Density-matrix bounds for H₂NB along its umbrella motion at N, (4e, 4o)

The model geometry is planar C2v, with these bond lengths in Å: B–N 1.38; each N–H 1.02. Angle: H1–N–H2 115°. The three bonds of N make equal angles θ with a plane through it, and are tilted rigidly, at fixed azimuths, to θ = 0°, 10°, 15°, 20°, 25°, 30° and 40°. At each point H is the Coulomb Hamiltonian of 4 electrons in the 4 natural orbitals of a ¹A′ CASSCF/cc-pVDZ solution, with 5 inner orbitals (4 a′, 1 a″) kept full. This finite model is defined by its integrals in double precision, and its lower bounds say nothing about the continuum.

Orbitals at 10° (Cs labels; main atomic weights):
1 (a′): π(B–N); N 2p 74%, B 2p 16%
2 (a′): on B; B 2s 70%, B 2p 28%
3 (a″): B 2p
4 (a′): π*(B–N); B 2p 55%, N 2p 12%, non-valence 25%

E(θ) is H's lowest singlet eigenvalue, in millihartree (mEh) from −80.247 hartree. The correlation energy will mean its depth below the restricted Hartree–Fock solution of H that is reached from Φ, the closed-shell determinant of these orbitals with most weight in that state. How do the lower bounds hold up along this path, and do MP2 or coupled cluster fall below them?

Energy bounds are rounded outwards (lower ones down, upper ones up), and MP2, CCSD and CCSD(T) energies towards E. The bounds' gaps, and the percentages that follow, come from the printed numbers, and are rounded up where marked ≤.

⟨H⟩ is linear in the one- and two-electron density matrices (the moments), so its minimum under conditions that every state obeys is a lower bound, here certified in interval arithmetic. The minimizing moments are called the optimum. With annihilators a, occupations n = a†a and their total N, ⟨B†B⟩ ≥ 0 for any linear combination B of monomials aa (D), a†a† (Q) or a†a (G). For aaa (T1) or a†aa (T2), the three-electron terms cancel in ⟨B†B + BB†⟩ ≥ 0. The moments are spin-invariant, and obey the sum rules ⟨X(N − 4)⟩ = ⟨XS_z⟩ = 0 for X = 1 or a†a.

Full CI gives the trial state Ψ (¹A′), which is numerically exact, so the gaps below are the lower bounds' own slack.
θ | natural occupations | weight of Φ | correlation energy | E ≤
0° | 1.98 1.91 0.09 0.02 | 0.95 | 37.0 | −38.176
10° | 1.98 1.91 0.09 0.02 | 0.95 | 37.5 | −37.548
15° | 1.98 1.91 0.08 0.02 | 0.95 | 37.2 | −35.484
20° | 1.98 1.92 0.08 0.02 | 0.95 | 36.4 | −31.676
25° | 1.98 1.92 0.08 0.02 | 0.95 | 35.2 | −25.567
30° | 1.98 1.92 0.08 0.02 | 0.95 | 33.8 | −16.480
40° | 1.99 1.93 0.07 0.01 | 0.96 | 30.9 | 14.271

Lower bounds, with each gap as a share of the correlation energy:
θ | DQ | DQG | DQG+T1 | DQG+T1+T2
0° | −44.32 (17%) | −38.425 (0.67%) | −38.183 (0.019%) | −38.177 (≤ 0.0028%)
10° | −43.74 (17%) | −37.726 (0.47%) | −37.557 (0.024%) | −37.549 (≤ 0.0027%)
15° | −41.53 (16%) | −35.663 (0.48%) | −35.492 (0.022%) | −35.485 (≤ 0.0027%)
20° | −37.45 (16%) | −31.869 (0.53%) | −31.684 (0.022%) | −31.677 (≤ 0.0028%)
25° | −30.98 (15%) | −25.758 (0.54%) | −25.574 (0.020%) | −25.568 (≤ 0.0029%)
30° | −21.51 (15%) | −16.655 (0.52%) | −16.486 (0.018%) | −16.481 (≤ 0.0030%)
40° | 9.64 (15%) | 14.184 (0.28%) | 14.267 (0.013%) | 14.270 (≤ 0.0033%)
mean seconds | 0.02 | 0.04 | 0.05 | 0.1

Next is the DQG optimum, uncertified. An eigenvalue is the least value of a condition's mean square over B with coefficients of norm 1 (– if above −10⁻⁵).
θ | DQG gap | largest difference from Ψ's occupations | T1 eigenvalue | T2 eigenvalue | gap closed by T1
0° | 0.249 | 0.0011 | −0.0051 | −0.010 | 97%
10° | 0.178 | 0.0008 | −0.0065 | −0.013 | 95%
15° | 0.179 | 0.0008 | −0.0071 | −0.014 | 96%
20° | 0.193 | 0.0007 | −0.0042 | −0.0097 | 96%
25° | 0.191 | 0.0006 | −0.0034 | −0.0084 | 96%
30° | 0.175 | 0.0005 | −0.0030 | −0.0075 | 97%
40° | 0.087 | 0.0003 | −0.0022 | −0.0061 | 95%

At 0°, where the DQG gap is largest in mEh, Ψ has the leading weights |2200⟩ 0.945, |2020⟩ 0.043, |0202⟩ 0.010 (digits are occupations of that point's natural orbitals, in order). The DQG optimum violates T1, for example on orbitals 2 [on B], 3 [B 2p] and 4 [π*(B–N)]. Take B₁ = a₄↑a₃↓a₃↑ and B₂ = a₄↑a₂↓a₂↑ (braces are anticommutators).
rounded mean of | Ψ | DQG
{B₁†, B₁} = n₃↑n₃↓n₄↑ + (1−n₃↑)(1−n₃↓)(1−n₄↑) = 1 − n₃↑ − n₃↓ − n₄↑ + n₃↑n₃↓ + n₃↑n₄↑ + n₃↓n₄↑ | 0.9457 | 0.9595
{B₂†, B₂} = n₂↑n₂↓n₄↑ + (1−n₂↑)(1−n₂↓)(1−n₄↑) | 0.0536 | 0.0398
{B₁†, B₂} = [n₄↑ + (1−n₄↑)]a†₃↑a†₃↓a₂↓a₂↑ = a†₃↑a†₃↓a₂↓a₂↑ | −0.2047 | −0.2051
In the last column the cross term's size exceeds the Cauchy–Schwarz limit √(0.9595×0.0398) = 0.1954. For B = B₁ + 4B₂, ⟨B†B + BB†⟩ = 0.9595 + 16×0.0398 − 8×0.2051 = −0.0445, against 0.1657 in Ψ. Alone, this 2×2 block gives E ≥ −38.410, closing 6.0% of the gap.

At 10°, Ψ has the leading weights |2200⟩ 0.945, |2020⟩ 0.043, |0202⟩ 0.011. The DQG optimum violates T1, for example on orbitals 2 [on B], 3 [B 2p] and 4 [π*(B–N)]. Take B₁ = a₄↑a₃↓a₃↑ and B₂ = a₄↑a₂↓a₂↑.
rounded mean of | Ψ | DQG
{B₁†, B₁} = n₃↑n₃↓n₄↑ + (1−n₃↑)(1−n₃↓)(1−n₄↑) = 1 − n₃↑ − n₃↓ − n₄↑ + n₃↑n₃↓ + n₃↑n₄↑ + n₃↓n₄↑ | 0.946 | 0.962
{B₂†, B₂} = n₂↑n₂↓n₄↑ + (1−n₂↑)(1−n₂↓)(1−n₄↑) | 0.054 | 0.037
{B₁†, B₂} = [n₄↑ + (1−n₄↑)]a†₃↑a†₃↓a₂↓a₂↑ = a†₃↑a†₃↓a₂↓a₂↑ | −0.203 | −0.203
In the last column the cross term's size exceeds the Cauchy–Schwarz limit √(0.962×0.037) = 0.189. For B = B₁ + 4B₂, ⟨B†B + BB†⟩ = 0.962 + 16×0.037 − 8×0.203 = −0.070, against 0.186 in Ψ. Alone, this 2×2 block gives E ≥ −37.716, closing 5.6% of the gap.

At 40°, Ψ has the leading weights |2200⟩ 0.960, |2020⟩ 0.032, |0202⟩ 0.0071. The DQG optimum violates T1, for example on orbitals 2 [on B], 3 [B 2p] and 4 [partly outer]. Take B₁ = a₄↑a₃↓a₃↑ and B₂ = a₄↑a₂↓a₂↑.
rounded mean of | Ψ | DQG
{B₁†, B₁} = n₃↑n₃↓n₄↑ + (1−n₃↑)(1−n₃↓)(1−n₄↑) = 1 − n₃↑ − n₃↓ − n₄↑ + n₃↑n₃↓ + n₃↑n₄↑ + n₃↓n₄↑ | 0.9605 | 0.9693
{B₂†, B₂} = n₂↑n₂↓n₄↑ + (1−n₂↑)(1−n₂↓)(1−n₄↑) | 0.0394 | 0.0306
{B₁†, B₂} = [n₄↑ + (1−n₄↑)]a†₃↑a†₃↓a₂↓a₂↑ = a†₃↑a†₃↓a₂↓a₂↑ | −0.1774 | −0.1775
In the last column the cross term's size exceeds the Cauchy–Schwarz limit √(0.9693×0.0306) = 0.1722. For B = B₁ + 5B₂, ⟨B†B + BB†⟩ = 0.9693 + 25×0.0306 − 10×0.1775 = −0.0407, against 0.1715 in Ψ. Alone, this 2×2 block gains next to nothing.

MP2, CCSD (iterated from the CISD amplitudes) and CCSD(T) are floating-point values for the same H, on the restricted Hartree–Fock solution that Φ relaxes to.
θ | HOMO–LUMO gap (hartree) | MP2 | CCSD | CCSD(T)
0° | 0.55 | −20.7 | −38.159 | −38.164
10° | 0.56 | −19.9 | −37.541 | −37.542
15° | 0.56 | −18.1 | −35.478 | −35.479
20° | 0.56 | −14.8 | −31.671 | −31.672
25° | 0.57 | −9.3 | −25.562 | −25.564
30° | 0.57 | −1.0 | −16.474 | −16.477
40° | 0.60 | 28.2 | 14.276 | 14.272
All the values shown lie above the upper bounds, and so above E.

One point's lower bound and another's upper bound enclose E(40°) − E(0°), which the trial energies put at 52.447.
conditions | at least | at most | width over that
DQG | 14.184 − (−38.176) = 52.36 | 14.271 − (−38.425) = 52.696 | 0.64%
DQG+T1 | 14.267 − (−38.176) = 52.443 | 14.271 − (−38.183) = 52.454 | 0.021%
DQG+T1+T2 | 14.270 − (−38.176) = 52.446 | 14.271 − (−38.177) = 52.448 | 0.0038%
DQG proves that 0° is the lowest of these points in this orbital space, whereas DQ cannot rule out 10° or 15°.